The order of the levels of a Woods–Saxon model of the neutrons in ³⁶S

In the continuum in three dimensions, H = −21∇² + V(r), in MeV and fm, with V(r) = −47/(1 + e^(1.5(r − 4.2))). The spin–orbit term −0.7(ℓ·s)V′/r is added. The parameters are round model values. A level's label starts with its number of radial nodes plus one. In what order do the bound levels come, as 20 spin-½ particles fill them, and how short a proof does each step have?

Bounds are rounded outwards (lower ones down, upper ones up), and each staircase's heights away from the curve that it bounds, sometimes with an extra margin. Gaps between levels come from the printed numbers.

At a fixed energy ε, the reduced radial function obeys w″ = Qw, with Q = ℓ(ℓ + 1)/r² + (U − ε)/21 and U the whole potential. By Sturm's theorem its zeros count the sector's levels below ε, and raising Q can only remove zeros. So a staircase above Q can prove that one level is below ε, and a staircase below Q that the next is above. The table lists consecutive levels from a validated integration, with the running number of states. It then gives the gap to the next level, between the middles of their intervals and relative to the lower one's binding energy, a separating ε, and the fewest steps found for the two staircases, with at most 60 each and round radii.

level | E between | states | gap | ε | steps
1s1/2 | −34.42 and −34.41 | 2 | 28% | −30 | 4 + 3
1p3/2 | −24.93 and −24.92 | 6 | 11% | −24 | 35 + 14
1p1/2 | −22.29 and −22.28 | 8 | 33% | −19 | 11 + 5
1d5/2 | −14.90 and −14.89 | 14 | 24% | −13 | 18 + 12
2s1/2 | −11.35 and −11.34 | 16 | 15% | −10.5 | 27 + 33
1d3/2 | −9.671 and −9.670 | 20 | 52% | −7 | 13 + 10
1f7/2 | −4.663 and −4.662 | 28 | 52% | −3.4 | 24 + 36
2p3/2 | −2.220 and −2.219 | 32 | 76% | −1.4 | 55 + 38
2p1/2 | −0.5383 and −0.5382 | 34 | – | – | –
In this model the 20 particles close the 1d3/2 shell, at least 5.00 below 1f7/2.

Two of these pairs of staircases are written out below. On a step of height ±k², let a be k times its length. Then y = w′/w becomes k(y + k tanh a)/(k + y tanh a) for +k², and k(y − k tan a)/(k + y tan a) for −k². w starts at zero, and the last step adds a zero if it's entered with y < −k. A wall is an infinitely high step, which starts w at zero or ends the count. Each row gives the radius where a step ends, its height (proved in interval arithmetic), a, the new y and the zeros so far. The proof itself uses unrounded a and y.

For 1d5/2 < −13, ℓ = 2 and ℓ·s = 1, and a staircase above Q must give at least one zero:
r | height | a | y | zeros
0.73 | wall | – | ∞ | 0
1.15 | 9.635 | 1.304 | 3.598 | 0
1.45 | 2.921 | 0.5127 | 2.209 | 0
1.7 | 1.245 | 0.2789 | 1.633 | 0
1.95 | 0.478 | 0.1728 | 1.247 | 0
2.15 | −0.005 | 0.01414 | 0.9975 | 0
2.35 | −0.268 | 0.1035 | 0.7863 | 0
2.6 | −0.456 | 0.1688 | 0.5600 | 0
2.85 | −0.614 | 0.1959 | 0.3543 | 0
3.4 | −0.704 | 0.4615 | −0.05204 | 0
3.7 | −0.601 | 0.2326 | −0.2395 | 0
3.9 | −0.496 | 0.1409 | −0.3565 | 0
4.1 | −0.369 | 0.1215 | −0.4639 | 0
4.3 | −0.227 | 0.09529 | −0.5617 | 0
4.6 | −0.007 | 0.02510 | −0.6782 | 0
4.9 | 0.197 | 0.1332 | −0.7764 | 0
5.4 | 0.455 | 0.3373 | −0.8903 | 0
∞ | 0.708 | – | k ≈ 0.8414 | 1

For 2s1/2 > −13, ℓ = 0 and ℓ·s = 0, and a staircase below Q must give at most one zero:
r | height | a | y | zeros
2.85 | −1.62 | 3.627 | 2.410 | 1
3.3 | −1.36 | 0.5248 | 0.7899 | 1
3.6 | −1.16 | 0.3231 | 0.3446 | 1
3.8 | −0.98 | 0.1980 | 0.1365 | 1
4 | −0.83 | 0.1822 | −0.03052 | 1
4.2 | −0.67 | 0.1637 | −0.1668 | 1
4.4 | −0.51 | 0.1428 | −0.2788 | 1
4.7 | −0.34 | 0.1749 | −0.4171 | 1
5 | −0.1 | 0.09487 | −0.5114 | 1
5.4 | 0.1 | 0.1265 | −0.5921 | 1
6.1 | 0.3 | 0.3834 | −0.6479 | 1
∞ | 0.49 | – | k ≈ 0.7000 | 1

For 1d3/2 < −7, ℓ = 2 and ℓ·s = −3/2, and a staircase above Q must give at least one zero:
r | height | a | y | zeros
0.8 | wall | – | ∞ | 0
1.25 | 7.511 | 1.233 | 3.249 | 0
1.6 | 1.995 | 0.4944 | 1.898 | 0
1.9 | 0.527 | 0.2178 | 1.316 | 0
2.2 | −0.118 | 0.1031 | 0.9170 | 0
2.5 | −0.486 | 0.2091 | 0.6012 | 0
3.4 | −0.683 | 0.7438 | −0.09535 | 0
3.7 | −0.54 | 0.2205 | −0.2678 | 0
4 | −0.361 | 0.1802 | −0.4107 | 0
4.3 | −0.173 | 0.1248 | −0.5283 | 0
4.7 | 0.051 | 0.09033 | −0.6435 | 0
5.5 | 0.323 | 0.4547 | −0.7753 | 0
∞ | 0.431 | – | k ≈ 0.6565 | 1

For 1f7/2 > −7, ℓ = 3 and ℓ·s = 3/2, and a staircase below Q must give no zeros:
r | height | a | y | zeros
1.75 | 2.02 | 2.487 | 1.441 | 0
2.2 | 0.608 | 0.3509 | 1.050 | 0
2.55 | 0.015 | 0.04287 | 0.7717 | 0
2.9 | −0.332 | 0.2017 | 0.5133 | 0
4 | −0.539 | 0.8076 | −0.1468 | 0
4.3 | −0.418 | 0.1940 | −0.2866 | 0
4.6 | −0.257 | 0.1521 | −0.3989 | 0
4.9 | −0.068 | 0.07823 | −0.4765 | 0
5.4 | 0.114 | 0.1688 | −0.5497 | 0
∞ | 0.333 | – | k ≈ 0.5771 | 0